The minimal polynomial of an Ising model with transverse fields on some sites on an open chain of three sites

Each site has a spin ½ with Pauli matrices X, Y, Z, and a string is a product of these. Without writing a matrix, find the lowest eigenvalue E₀ of
  (a) H = Z₁Z₂ + Z₂Z₃ − 4X₂
  (b) H = −Z₁Z₂ − Z₂Z₃ − 2X₁ − X₂
  (c) H = Z₁Z₂ + Z₂Z₃ − 2X₁
  (d) H = 3Z₁Z₂ + 3Z₂Z₃ − 2X₁

(a) In H², only commuting pairs leave cross terms:
  2(Z₁Z₂)(Z₂Z₃) = 2Z₁Z₃
Multiplying on,
  H² = 18 + 2Z₁Z₃
  H³ = 20Z₁Z₂ + 20Z₂Z₃ − 72X₂ − 8Z₁X₂Z₃
  H⁴ = 328 + 72Z₁Z₃

Try H⁴ = a + bH + cH² + dH³. Four of the coefficients require
  Z₁Z₃: 2c = 72
  Z₁X₂Z₃: −8d = 0
  constant: a + 18c = 328
  Z₁Z₂: b + 20d = 0
The only solution is a = −320, b = 0, c = 36, d = 0, and it fits every string. No lower degree works, so the eigenvalues are exactly the roots of x⁴ − 36x² + 320 = (x − 4)(x + 4)(x² − 20). The lowest root is −2√5 ≈ −4.4721.

Dividing out that root leaves q(x) = x³ − 2√5 x² − 16x + 32√5, with q(E₀) = −16√5, and the projector on the lowest level is
  q(H)/q(E₀) = (1/4)[1 − (√5/5)Z₁Z₂ − (√5/5)Z₂Z₃ + (2√5/5)X₂ + Z₁Z₃ + (2√5/5)Z₁X₂Z₃].
Its trace is 8·(1/4) = 2, the number of ground states, and each coefficient in the bracket is that string's mean over them. As a check, ⟨H⟩ = −√5/5 − √5/5 − 4·(2√5/5) = −2√5.

(b) The cross terms are
  2(−Z₁Z₂)(−Z₂Z₃) = 2Z₁Z₃
  2(−Z₂Z₃)(−2X₁) = 4X₁Z₂Z₃
  2(−2X₁)(−X₂) = 4X₁X₂
Multiplying on,
  H² = 7 + 2Z₁Z₃ + 4X₁Z₂Z₃ + 4X₁X₂
  H³ = −9Z₁Z₂ − 17Z₂Z₃ − 22X₁ − 15X₂ − 2Z₁X₂Z₃ + 4Y₁Y₂
  H⁴ = 85 + 28Z₁Z₃ + 56X₁Z₂Z₃ + 56X₁X₂

Try H⁴ = a + bH + cH² + dH³. Four of the coefficients require
  Z₁Z₃: 2c = 28
  Z₁X₂Z₃: −2d = 0
  constant: a + 7c = 85
  Z₁Z₂: −b − 9d = 0
The only solution is a = −13, b = 0, c = 14, d = 0, which fits every string and gives x⁴ − 14x² + 13 = (x − 1)(x + 1)(x² − 13). The lowest root is −√13 ≈ −3.6056.

Now q(x) = x³ − √13 x² − x + √13, with q(E₀) = −24√13, and
  q(H)/q(E₀) = (1/4)[1 + (4√13/39)Z₁Z₂ + (8√13/39)Z₂Z₃ + (10√13/39)X₁ + (7√13/39)X₂ + (1/3)Z₁Z₃ + (2/3)X₁Z₂Z₃ + (2/3)X₁X₂ + (√13/39)Z₁X₂Z₃ − (2√13/39)Y₁Y₂].
Its trace is 8·(1/4) = 2. As a check, ⟨H⟩ = −4√13/39 − 8√13/39 − 2·(10√13/39) − 7√13/39 = −√13.

(c) The cross terms are
  2(Z₁Z₂)(Z₂Z₃) = 2Z₁Z₃
  2(Z₂Z₃)(−2X₁) = −4X₁Z₂Z₃
Multiplying on,
  H² = 6 + 2Z₁Z₃ − 4X₁Z₂Z₃
  H³ = 8Z₁Z₂ + 16Z₂Z₃ − 16X₁
  H⁴ = 56 + 24Z₁Z₃ − 48X₁Z₂Z₃

Try H⁴ = a + bH + cH² + dH³. Four of the coefficients require
  Z₁Z₃: 2c = 24
  constant: a + 6c = 56
  Z₁Z₂: b + 8d = 0
  Z₂Z₃: b + 16d = 0
The only solution is a = −16, b = 0, c = 12, d = 0, which fits every string and gives x⁴ − 12x² + 16 = (x² − 2x − 4)(x² + 2x − 4). The factor x² + 2x − 4 first vanishes at −1 − √5 ≈ −3.24 and x² − 2x − 4 first vanishes at 1 − √5 ≈ −1.24. The lowest root is −1 − √5 ≈ −3.2361.

Now q(x) = x³ + (−1 − √5)x² + (−6 + 2√5)x − 4 + 4√5, with q(E₀) = −40 − 8√5, and
  q(H)/q(E₀) = (1/4)[1 − (√5/5)Z₁Z₂ − Z₂Z₃ + (2√5/5)X₁ + (√5/5)Z₁Z₃ − (2√5/5)X₁Z₂Z₃].
Its trace is 8·(1/4) = 2. As a check, ⟨H⟩ = −√5/5 − 1 − 2·(2√5/5) = −1 − √5.

(d) The cross terms are
  2(3Z₁Z₂)(3Z₂Z₃) = 18Z₁Z₃
  2(3Z₂Z₃)(−2X₁) = −12X₁Z₂Z₃
Multiplying on,
  H² = 22 + 18Z₁Z₃ − 12X₁Z₂Z₃
  H³ = 120Z₁Z₂ + 144Z₂Z₃ − 80X₁
  H⁴ = 952 + 792Z₁Z₃ − 528X₁Z₂Z₃

Try H⁴ = a + bH + cH² + dH³. Four of the coefficients require
  Z₁Z₃: 18c = 792
  constant: a + 22c = 952
  Z₁Z₂: 3b + 120d = 0
  Z₂Z₃: 3b + 144d = 0
The only solution is a = −16, b = 0, c = 44, d = 0, which fits every string and gives x⁴ − 44x² + 16 = (x² − 6x − 4)(x² + 6x − 4). The factor x² + 6x − 4 first vanishes at −3 − √13 ≈ −6.61 and x² − 6x − 4 first vanishes at 3 − √13 ≈ −0.61. The lowest root is −3 − √13 ≈ −6.6056.

Now q(x) = x³ + (−3 − √13)x² + (−22 + 6√13)x − 12 + 4√13, with q(E₀) = −312 − 72√13, and
  q(H)/q(E₀) = (1/4)[1 − (3√13/13)Z₁Z₂ − Z₂Z₃ + (2√13/13)X₁ + (3√13/13)Z₁Z₃ − (2√13/13)X₁Z₂Z₃].
Its trace is 8·(1/4) = 2. As a check, ⟨H⟩ = 3·(−3√13/13) + 3·(−1) − 2·(2√13/13) = −3 − √13.